Which solvable potential comes closest to a Woods–Saxon well?

In the continuum in three dimensions, H = −21∇² + V(r), in MeV and fm, with V(r) = −50/(1 + e^((r − 4)/0.8)). With n radial nodes, bound the levels (n = 0, ℓ = 0), (n = 0, ℓ = 1), (n = 1, ℓ = 0) and (n = 1, ℓ = 1) by pointwise comparison with solvable potentials. Errors, in brackets, are relative to the binding energy.

Bounds are rounded outwards (lower ones down, upper ones up). Errors and the gap come from the printed numbers.

Let U be V plus the centrifugal term. If U − W ≥ c everywhere, min–max puts each level above c plus W's level, and U − W ≤ c puts it below. Each c is proved in interval arithmetic, for rounded parameters. Only some of the forms tried are listed. On each side the last is the best, leaving aside any that barely improves on a simpler one. Errors are measured from the middle of the node count's interval.

For n = 0, ℓ = 0, U = −50/(1 + e^((r − 4)/0.8)), and a validated node count gives −34.74 < E < −34.73.
- The Coulomb form, W = 21[s(s − 1)/r² − b/r], has the level 21[−b²/(2n + 2s)²]. With s = 1 and b = 0.958: W = −20.118/r and U − W ≥ −36.17, tightest at r ≈ 2.1. Adding 21[−(0.958/2)²] ≈ −4.82 gives E ≥ −41.0 (18%).
- The Pöschl–Teller form, W = 21[α²s(s − 1)/sinh²(αr) − α²b(b + 1) sech²(αr)], has the level 21[−α²(b − s − 2n)²] if b > s + 2n. With α = 0.18, s = 1 and b = 8.32: W = −52.75984896 sech²(0.18r) and U − W ≥ −0.03, tightest at r ≈ 2.4 and ∞. Adding 21[−(0.18·7.32)²] ≈ −36.46 gives E ≥ −36.5 (5.1%).
- From below, the search found no gain from moving s away from 1 in the Coulomb form.
- The oscillator form, W = 21[s(s − 1)/r² + b²r²], has the level 21[b(4n + 2s + 1)]. With s = 1 and b = 0.275: W = 1.588125r² and U − W ≤ −49.59, tightest at r ≈ 0.16 and 4.5. Adding 21[0.275·3] ≈ 17.33 gives E ≤ −32.2 (7.3%).
- Pseudoharmonic, with s = 1.13 and b = 0.29: W = 3.0849/r² + 1.7661r² and U − W ≤ −53.15, tightest at r ≈ 1.3 and 4.3. Adding 21[0.29·3.26] ≈ 19.853 gives E ≤ −33.2 (4.4%).
The gap is 9.5%. This is how far the two best curves lie from U:
r | 0.6 | 1.2 | 2.1 | 3.1 | 4.2
probability inside r | 2% | 14% | 49% | 84% | 98%
Pöschl–Teller, below | 2.88 | 1.87 | 0.17 | 1.51 | 9.37
pseudoharmonic, above | 5.35 | 0.07 | 1.08 | 1.89 | 0.07

For n = 0, ℓ = 1, U = −50/(1 + e^((r − 4)/0.8)) + 42/r², and a validated node count gives −23.430 < E < −23.429.
- Coulomb, with s = 2 and b = 2.94: W = 42/r² − 61.74/r and U − W ≥ −18.91, tightest at r ≈ 2.7. Adding 21[−(2.94/4)²] ≈ −11.34 gives E ≥ −30.3 (29%).
- Pöschl–Teller, with α = 0.22, s = 2 and b = 7.04: W = 2.0328/sinh²(0.22r) − 57.52986624 sech²(0.22r) and U − W ≥ −0.03, tightest at r ≈ 2.9 and ∞. Adding 21[−(0.22·5.04)²] ≈ −25.82 gives E ≥ −25.9 (11%).
- The Morse form, W = 21[α²b²(e^(−2α(r − s)) − 2e^(−α(r − s)))], has the level 21[−α²(b − n − ½)²] if b > n + ½, on the whole line, which only lowers it. With α = 0.5, s = 2.26 and b = 2.68: W = 37.7076[e^(−(r − 2.26)) − 2e^(−0.5(r − 2.26))] and U − W ≥ −0.14, tightest at r ≈ 1.3, 3.1 and ∞. Adding 21[−(0.5·2.18)²] ≈ −24.95 gives E ≥ −25.1 (7.1%).
- Oscillator, with s = 2 and b = 0.275: W = 42/r² + 1.588125r² and U − W ≤ −49.59, tightest at r ≈ 0.16 and 4.5. Adding 21[0.275·5] ≈ 28.88 gives E ≤ −20.7 (12%).
- Pseudoharmonic, with s = 2.2 and b = 0.307: W = 55.44/r² + 1.979229r² and U − W ≤ −57.48, tightest at r ≈ 2.0 and 4.1. Adding 21[0.307·5.4] ≈ 34.814 gives E ≤ −22.66 (3.3%).

For n = 1, ℓ = 0, U = −50/(1 + e^((r − 4)/0.8)), and a validated node count gives −11.17 < E < −11.16.
- Pöschl–Teller, with α = 0.24, s = 1 and b = 6.72: W = −62.75211264 sech²(0.24r) and U − W ≥ −0.03, tightest at r ≈ 3.1 and ∞. Adding 21[−(0.24·3.72)²] ≈ −16.74 gives E ≥ −16.8 (50%).
- Oscillator, with s = 1 and b = 0.275: W = 1.588125r² and U − W ≤ −49.59, tightest at r ≈ 0.16 and 4.5. Adding 21[0.275·7] ≈ 40.43 gives E ≤ −9.1 (18%).
- Pseudoharmonic, with s = 1.02 and b = 0.28: W = 0.4284/r² + 1.6464r² and U − W ≤ −50.77, tightest at r ≈ 0.82 and 4.4. Adding 21[0.28·7.04] ≈ 41.40 gives E ≤ −9.3 (17%).

For n = 1, ℓ = 1, U = −50/(1 + e^((r − 4)/0.8)) + 42/r², and a validated node count gives −1.824 < E < −1.823.
- Morse, with α = 0.61, s = 2.06 and b = 2.38: W = 44.26218804[e^(−1.22(r − 2.06)) − 2e^(−0.61(r − 2.06))] and U − W ≥ −0.044, tightest at r ≈ 0.90, 3.6 and ∞. Adding 21[−(0.61·0.88)²] ≈ −6.051 gives E ≥ −6.10 (235%).
- The search found no useful upper bound of this kind.

By these comparisons, the step from (n = 0, ℓ = 1) up to (n = 1, ℓ = 0) is between 5.8 and 15.8, which proves their order.